17 + 4 + 1 unequal charges on the sphere S² with the Riesz repulsion 1/r²

22 classical particles lie on the unit sphere in ℝ³: 17 of kind A with charge q = 1, 4 of kind B with charge q = 4 and 1 of kind C with charge q = 10. A pair at chord distance r has the energy qq′ times 1/r². Enclose the lowest total energy E₀.

Bounds are rounded outwards (lower ones down, upper ones up). Unless stated otherwise, gaps come from the printed bounds, and shares of the gap are rounded so that they add up.

With t = x·y = 1 − r²/2, two unit charges have f(t) = 1/(2 − 2t). The zonal polynomials of S² are P₁ = t, P₂ = (3t² − 1)/2, P₃ = (5t³ − 3t)/2, P₄ = (35t⁴ − 30t² + 3)/8, … By the addition theorem, Σ_ij z_i z_j P_k(t_ij) ≥ 0 for any weights z.

First take z = q. Then any h = Σ c_k P_k ≤ f with c₁, c₂, … ≥ 0 gives E₀ ≥ [1849c₀ − 181h(1)]/2, as Σq = 43 and Σq² = 181. That is the Delsarte–Yudin problem for M = 1849/181 ≈ 10.215 equal particles. If their low multipoles vanished, a particle's partners would have Σ t^j = M⟨t^j⟩ − 1, with the uniform average ⟨t^j⟩, that is −1, 2.4052, −1, 1.0431, −1, … The best h of degree m touches f at the nodes t of their Gauss or Radau rule, with weights w, and proves 90.5 Σ w f. The table uses the unrounded t and w.
m | t (w) | f(t) | lower bound
1 | −0.109 (9.22) | 0.4511 | 376
2 | −1 (2.2), 0.171 (7.02) | 0.2500, 0.6032 | 432.7
3 | −0.663 (4.13), 0.341 (5.09) | 0.3007, 0.7588 | 461.7
4 | −1 (0.62), −0.540 (3.91), 0.370 (4.68) | 0.2500, 0.3247, 0.7943 | 465.5

A single h touches f at the same t for all pairs, whatever their charges. Instead give pairs of the kinds a and b their own h_ab = c_ab + Σ G_k[a, b] P_k ≤ f. If the matrices G_k are positive semidefinite, each multipole term T_k = ½ Σ_ij q_i q_j G_k[a_i, a_j] P_k(t_ij) is nonnegative, and E is a constant plus Σ_pairs qq′(f − h_ab) + Σ T_k. A certificate of degree 3, checked in interval arithmetic, is
h_AA = 0.7487 + 1.078 P₁ + 0.808 P₂ + 0.494 P₃
h_AB = 0.7365 + 0.91 P₁ + 0.592 P₂ + 0.272 P₃
h_AC = 0.6771 + 0.702 P₁ + 0.365 P₂ + 0.114 P₃
h_BB = 0.7004 + 0.77 P₁ + 0.436 P₂ + 0.155 P₃
h_BC = 0.6338 + 0.593 P₁ + 0.268 P₂ + 0.063 P₃
The lone C has no pair of its own, and G_k[C, C] = 0.458, 0.166, 0.027. The G_k pass an exact positivity test, with determinants 1.5×10⁻⁶, 1.8×10⁻⁶, 1.8×10⁻⁶. The constant is qq′c_ab for each pair, less ½q² Σ_k G_k[a, a] for each particle:
E₀ ≥ 136 × 0.7487 + 272 × 0.7365 + 170 × 0.6771 + 96 × 0.7004 + 160 × 0.6338 − 8.5 × 2.38 − 32 × 1.361 − 50 × 0.651 = 489.5726.

Semidefinite programs give the best certificates. The middle columns are the dual optimum's nearest shell with at least 0.05 partners, as t (partners), and are uncertified.
degree | A around A | A around B | A around C | B around B | B around C | lower bound | seconds
1 | 0.039 (16) | −0.033 (17) | −0.177 (17) | −0.11 (3) | −0.265 (4) | 381 | 0.06
2 | 0.372 (10.93) | 0.272 (13.27) | 0.072 (16.07) | 0.156 (2.62) | −0.077 (2.14) | 445.5 | 0.1
3 | 0.6 (8.99) | 0.473 (7.25) | 0.205 (12.62) | 0.313 (2.73) | −0.008 (1.63) | 489.9 | 0.1
5 | 0.751 (4.71) | 0.58 (6.03) | 0.351 (11.67) | 0.351 (2.31) | −0.464 (3.13) | 520.2 | 0.3
8 | 0.79 (2.88) | 0.631 (6.67) | 0.423 (8.85) | 0.383 (0.67) | −0.392 (3.71) | 528.96 | 0.5
13 | 0.786 (2.83) | 0.637 (6.71) | 0.437 (8.29) | 0.402 (0.34) | −0.349 (3.62) | 529.33 | 0.7
22 | 0.786 (2.83) | 0.637 (6.7) | 0.437 (8.29) | 0.402 (0.34) | −0.35 (3.62) | 529.33 | 1.6

The best of 800 numerical descents (point group Cs) has its nearest pairs in these ranges (up to four in a row).
pairs | t (partners) | energy of all such pairs
A around A | 0.82 to 0.75 (3.06), 0.69 (0.12), 0.52 (0.12), 0.45 to 0.42 (0.71) | 113.09
A around B | 0.68 to 0.6 (5.5), 0.21 to 0.09 (2.75), 0.03 to 0.02 (1), −0.25 (0.5) | 198.11
A around C | 0.47 to 0.43 (8), −0.06 to −0.12 (5), −0.61 (2), −0.69 (2) | 107.97
B around B | 0.38 (1), 0.18 (0.5), −0.02 (1), −0.69 (0.5) | 56.12
B around C | −0.24 (1), −0.38 (2), −1 (1) | 55.21
So 529.33 ≤ E₀ ≤ 530.50. Relative to the upper bound, the gap is 12% with a single h of degree 4, and with matrices 28% at degree 1, 16% at 2, 7.7% at 3, 1.9% at 5, 0.29% at 8, 0.22% at 13 and 0.22% at 22.

From unrounded values, the last gap comes from f − h on AA pairs (16%), f − h on AB pairs (13%), T₁ (12%), T₈ (10%) and other terms, each no larger (49% in all). In the degree-22 certificate, the top eigenvectors of G₁, G₂, …, times the charges, weight a C 5.43, 3.45, 1.64, 0.16, −0.84, −1.31, −1.08, −0.07 times as much as an A, against the charge ratio 10.